Solvable potentials from below for a quartic single well

(a) A particle on the line has H = −d²/dx² + V with V = 4x⁴ − x³ + x (ħ²/2m = 1). E₀ < E₁ < … are its levels. Bound the first levels from below, each by its own solvable potential, and enclose the spacing E₁ − E₀.
(b) As in (a), with V = 4x⁴ − 4x³ + x.

Bounds are rounded outwards (lower ones down, upper ones up). Percentages and bounds on E₁ − E₀ come from the rounded numbers as printed.

(a) By the min–max principle, V ≥ V₀ + C everywhere puts each level at least C above the matching level of V₀. The best V₀ can differ for each n.

Level n = 0. The harmonic potential V₀ = 49x²/25 + 98x/125 has levels eₙ = (7/5)(2n + 1) − 49/625. Since
  V − V₀ + 1/3 = 4x⁴ − x³ − 49x²/25 + 27x/125 + 1/3 = (x − 3/5)²[4(x + 19/40)² + 23/1400] + (27/112)(x − 23/225)² ≥ 0
min–max gives E₀ ≥ 826/625 − 1/3 = 1853/1875.

Level n = 1. The harmonic potential V₀ = 81x²/16 + 81x/160 has levels eₙ = (9/4)(2n + 1) − 81/6400. Since
  V − V₀ + 9/5 = 4x⁴ − x³ − 81x²/16 + 79x/160 + 9/5 = 4(x + 3/4)²(x − 7/8)² + (1/8)(x − 13/20)² + 157/6400 ≥ 0
min–max gives E₁ ≥ 43119/6400 − 9/5 = 31599/6400.

Level n = 2. The harmonic potential V₀ = 64x²/9 has levels eₙ = (8/3)(2n + 1). Since
  V − V₀ + 17/5 = 4x⁴ − x³ − 64x²/9 + x + 17/5 = 4(x² − x/8 − 9/10)² + (19/720)(x + 36/19)² + 31/475 ≥ 0
min–max gives E₂ ≥ 40/3 − 17/5 = 149/15.

Upper bounds. The eigenvalues of H on any two-dimensional subspace, its Ritz values, lie above E₀ and E₁ in turn. Take φ = e^(−4x²/3) and the orthogonal χ = xφ. Matrix elements are taken as (g, Hh) = ∫(g′h′ + Vgh). Averaging over the normalized φ², x is Gaussian with mean 0 and variance 3/16, so ⟨x⟩ = 0, ⟨x²⟩ = 3/16, ⟨x³⟩ = 0, ⟨x⁴⟩ = 27/256, ⟨x⁵⟩ = 0 and ⟨x⁶⟩ = 405/4096. Then
  (φ, Hφ) = ⟨4x⁴ − x³ + 64x²/9 + x⟩ = 27/64 + 4/3 = 337/192
  (φ, Hχ) = ⟨4x⁵ − x⁴ + 64x³/9 + x² − 8x/3⟩ = −27/256 + 3/16 = 21/256
  (χ, Hχ) = ⟨4x⁶ − x⁵ + 64x⁴/9 + x³ − 16x²/3 + 1⟩ = 405/1024 + 3/4 − 1 + 1 = 1173/1024
  ‖χ‖² = ⟨x²⟩ = 3/16
The Ritz values solve (E − 337/192)(E − 391/64) = 147/4096, so E₀ ≤ 755/192 − √((209/96)² + 147/4096) < 1.75 and E₁ ≤ 755/192 + √((209/96)² + 147/4096) < 6.12.

So 0.98 ≤ E₀ ≤ 1.75 and 4.93 ≤ E₁ ≤ 6.12, which gives 3.18 ≤ E₁ − E₀ ≤ 5.14. Numerically (not certified) the levels are 1.672, 6.035 and 11.816, so the lower bounds 0.98, 4.93 and 9.93 miss by 16%, 25% and 43% of the first spacing.

(b) Level n = 0. The harmonic potential V₀ = x² has levels eₙ = (2n + 1). Since
  V − V₀ + 1/4 = 4x⁴ − 4x³ − x² + x + 1/4 = 4(x² − x/2 − 1/4)² ≥ 0
min–max gives E₀ ≥ 1 − 1/4 = 3/4.

Level n = 1. The harmonic potential V₀ = 4x² − 8x/5 has levels eₙ = 2(2n + 1) − 4/25. Since
  V − V₀ + 7/4 = 4x⁴ − 4x³ − 4x² + 13x/5 + 7/4 = 4(x² − x/2 − 13/20)² + x²/5 + 3/50 ≥ 0
min–max gives E₁ ≥ 146/25 − 7/4 = 409/100.

Level n = 2. The harmonic potential V₀ = 25x²/4 − 5x/2 has levels eₙ = (5/2)(2n + 1) − 1/4. Since
  V − V₀ + 18/5 = 4x⁴ − 4x³ − 25x²/4 + 7x/2 + 18/5 = 4(x − 5/4)²(x + 3/4)² + (1/4)(x − 1/2)² + 7/320 ≥ 0
min–max gives E₂ ≥ 49/4 − 18/5 = 173/20.

Upper bounds. Take φ = e^(−5(x − 1/4)²/4) and the orthogonal χ = (x − 1/4)φ. Averaging over the normalized φ², x is Gaussian with mean 1/4 and variance 1/5, so ⟨x⟩ = 1/4, ⟨x²⟩ = 21/80, ⟨x³⟩ = 53/320, ⟨x⁴⟩ = 1273/6400, ⟨x⁵⟩ = 933/5120 and ⟨x⁶⟩ = 25033/102400. Then
  (φ, Hφ) = ⟨4x⁴ − 4x³ + 25x²/4 − 17x/8 + 25/64⟩ = 1273/1600 − 53/80 + 105/64 − 17/32 + 25/64 = 2613/1600
  (φ, Hχ) = ⟨4x⁵ − 5x⁴ + 29x³/4 − 59x²/16 − 101x/64 + 135/256⟩ = 933/1280 − 1273/1280 + 1537/1280 − 1239/1280 − 101/256 + 135/256 = 1/10
  (χ, Hχ) = ⟨4x⁶ − 6x⁵ + 17x⁴/2 − 11x³/2 − 101x²/32 + 139x/64 + 729/1024⟩ = 25033/25600 − 2799/2560 + 21641/12800 − 583/640 − 2121/2560 + 139/256 + 729/1024 = 349/320
  ‖χ‖² = ⟨x² − x/2 + 1/16⟩ = 21/80 − 1/8 + 1/16 = 1/5
The Ritz values solve (E − 2613/1600)(E − 349/64) = 1/20, so E₀ ≤ 5669/1600 − √((191/100)² + 1/20) < 1.63 and E₁ ≤ 5669/1600 + √((191/100)² + 1/20) < 5.47.

So 0.75 ≤ E₀ ≤ 1.63 and 4.09 ≤ E₁ ≤ 5.47, which gives 2.46 ≤ E₁ − E₀ ≤ 4.72. Numerically (not certified) the levels are 1.506, 5.349 and 10.834, so the lower bounds 0.75, 4.09 and 8.65 miss by 20%, 33% and 57% of the first spacing.